A ground-state bootstrap for a spin-½ chain with XXZ, ZXX and XX terms

Each site n ∈ ℤ has a spin ½, with Pauli matrices Xₙ, Yₙ, Zₙ, and

H = Σₙ [−XₙXₙ₊₁Zₙ₊₂ − ZₙXₙ₊₁Xₙ₊₂ + XₙXₙ₊₁].

Without a trial state, bound ⟨XₙXₙ₊₁⟩ and the energy per site, e, in every translation-invariant ground state.

Bounds are rounded outwards (lower ones down, upper ones up). Widths and percentages come from the printed bounds.

A ground state is stationary and no local operator A can lower its energy, so ⟨[H, A]⟩ = 0 and ⟨A†[H, A]⟩ ≥ 0. Here

[H, Xₙ] = 2i(−Xₙ₋₂Xₙ₋₁Yₙ − YₙXₙ₊₁Xₙ₊₂),
[H, Yₙ] = 2i(Xₙ₋₁Zₙ + ZₙXₙ₊₁ + Xₙ₋₂Xₙ₋₁Xₙ − Zₙ₋₂Xₙ₋₁Zₙ − Xₙ₋₁ZₙZₙ₊₁ − Zₙ₋₁ZₙXₙ₊₁ + XₙXₙ₊₁Xₙ₊₂ − ZₙXₙ₊₁Zₙ₊₂),
[H, Zₙ] = 2i(−Xₙ₋₁Yₙ − YₙXₙ₊₁ + Zₙ₋₂Xₙ₋₁Yₙ + Xₙ₋₁YₙZₙ₊₁ + Zₙ₋₁YₙXₙ₊₁ + YₙXₙ₊₁Zₙ₊₂).

A semidefinite program over locally translation-invariant density matrices on four spins gives only ⟨XₙXₙ₊₁⟩ ≥ −1. Each line adds one equation, or the real part of one inequality, rescaled and with its strings translated to the origin. It was picked for its gain and brevity, from up to 12 violated ones tried at that step. Its value at the previous optimum and the program's new bound follow. Any last steps that gained almost nothing are left out.
- A = 2X₁ − iY₁: ⟨6X₁X₂ + 7X₁X₂Z₃ + 7Z₁X₂X₃⟩ ≥ 0 (was −6.00), and now ⟨XₙXₙ₊₁⟩ ≥ −0.856.
- A = Y₁X₂: ⟨Z₁ − Z₁Z₂ + X₁X₃ − Z₁Z₃ + X₁Z₂X₃ + X₁X₂X₃X₄ − Y₁Y₂X₃X₄ − Z₁X₂Z₃X₄⟩ = 0 (was 0.84), and now ⟨XₙXₙ₊₁⟩ ≥ −0.825.
- A = X₁X₂ + Y₁Y₂ − Z₁Z₂: ⟨2X₁X₂ + 2X₁X₃ − 3X₁X₂Z₃ − 2X₁Z₂X₃ − 3Z₁X₂X₃ + X₁X₂Z₄ − Z₁X₂X₄ − X₁X₃Z₄ + Z₁X₃X₄⟩ ≤ 0 (was 0.18), and now ⟨XₙXₙ₊₁⟩ ≥ −0.821.

Starting afresh from ⟨XₙXₙ₊₁⟩ ≤ 1:
- A = Y₁Z₂ + Z₁Y₂: ⟨2X₁X₂ + 2X₁X₃ − 2X₁X₂Z₃ − 2Z₁X₂X₃ − Z₁X₂X₄ − X₁X₃Z₄⟩ ≤ 0 (was 4.00), and now ⟨XₙXₙ₊₁⟩ ≤ 0.725.
- A = X₁Y₂: ⟨Z₁ − Z₁Z₂ + X₁X₃ − Z₁Z₃ + X₁Z₂X₃ + X₁X₂X₃X₄ − X₁X₂Y₃Y₄ − X₁Z₂X₃Z₄⟩ = 0 (was 1.34), and now ⟨XₙXₙ₊₁⟩ ≤ 0.602.
- A = X₁ + iY₁: ⟨3X₁X₂ − 2X₁X₂Z₃ − 2Z₁X₂X₃⟩ ≤ 0 (was 0.55), and now ⟨XₙXₙ₊₁⟩ ≤ 0.563.
- A = 2X₂ + 2iY₂ − iZ₁Y₂: ⟨30X₁X₂ − 17X₁X₂Z₃ − 23Z₁X₂X₃ − 4Z₁X₃X₄ + 4Z₁X₂X₃Z₄ + 4Z₁Z₂X₃X₄⟩ ≤ 0 (was 1.05), and now ⟨XₙXₙ₊₁⟩ ≤ 0.560.

Starting afresh from e ≤ 1.733:
- A = 2Y₂ − iX₁Z₂: ⟨8Z₁ − 10X₁X₂ − 4X₁X₃ + 15X₁X₂Z₃ + 13Z₁X₂X₃ + 4X₁X₃Z₄⟩ ≥ 4 (was −28.61), and now e ≤ 0.237.
- A = 3Z₂ − iX₁Y₂: ⟨6Z₁ + 10X₁X₂ − 3X₁X₃ − 11X₁X₂Z₃ − 10Z₁X₂X₃ + 3X₁X₃Z₄⟩ ≤ 3 (was 7.00), and now e ≤ 0.129.
- A = X₁ + iY₁: ⟨3X₁X₂ − 2X₁X₂Z₃ − 2Z₁X₂X₃⟩ ≤ 0 (was 1.00), and now e ≤ 0.043.

The state may be averaged over complex conjugation and over the Pauli strings that commute with H, which settles many equations. With the remaining ones that fit the window (for single strings A within it), and the inequalities of all A on k adjacent spins, the bounds are as follows. Widths are those of e, relative to the estimate |e| ≈ 1.59201 from the trial state below.

spins | k | equations | ⟨XₙXₙ₊₁⟩ | e | width / |e| | time
3 | 1 | 0 | −0.884 to 0.751 | −2.155 to 0.001 | 135% | 0.05 s
4 | 2 | 2 | −0.798 to 0.532 | −1.733 to 0.001 | 109% | 0.07 s
5 | 3 | 10 | −0.765 to 0.323 | −1.605 to −0.566 | 65% | 0.4 s
6 | 3 | 46 | −0.748 to 0.235 | −1.5985 to −0.625 | 61% | 5 s

A matrix-product state of bond dimension 32 has ⟨XₙXₙ₊₁⟩ = −0.7407 and proves e ≤ −1.59201. On six spins:

conditions | ⟨XₙXₙ₊₁⟩
equations only | −0.751 to 0.751
equations, k = 1 | −0.751 to 0.459
equations, k = 2 | −0.751 to 0.442
equations, k = 3 | −0.748 to 0.235
e ≤ −1.59201 only | −0.774 to −0.659
equations, k = 3, e ≤ −1.59201 | −0.743 to −0.708

The interval from commutators, of width 0.983, is 8.5 times wider than the one from the trial energy, of width 0.115. On six spins positivity alone gives e ≥ −1.5985, and commutators add nothing to these digits. Without a trial state, the best bounds are −0.748 ≤ ⟨XₙXₙ₊₁⟩ ≤ 0.235 and −1.5985 ≤ e ≤ −0.625. They come from the first table's row for six spins. The programs' certificates are not printed.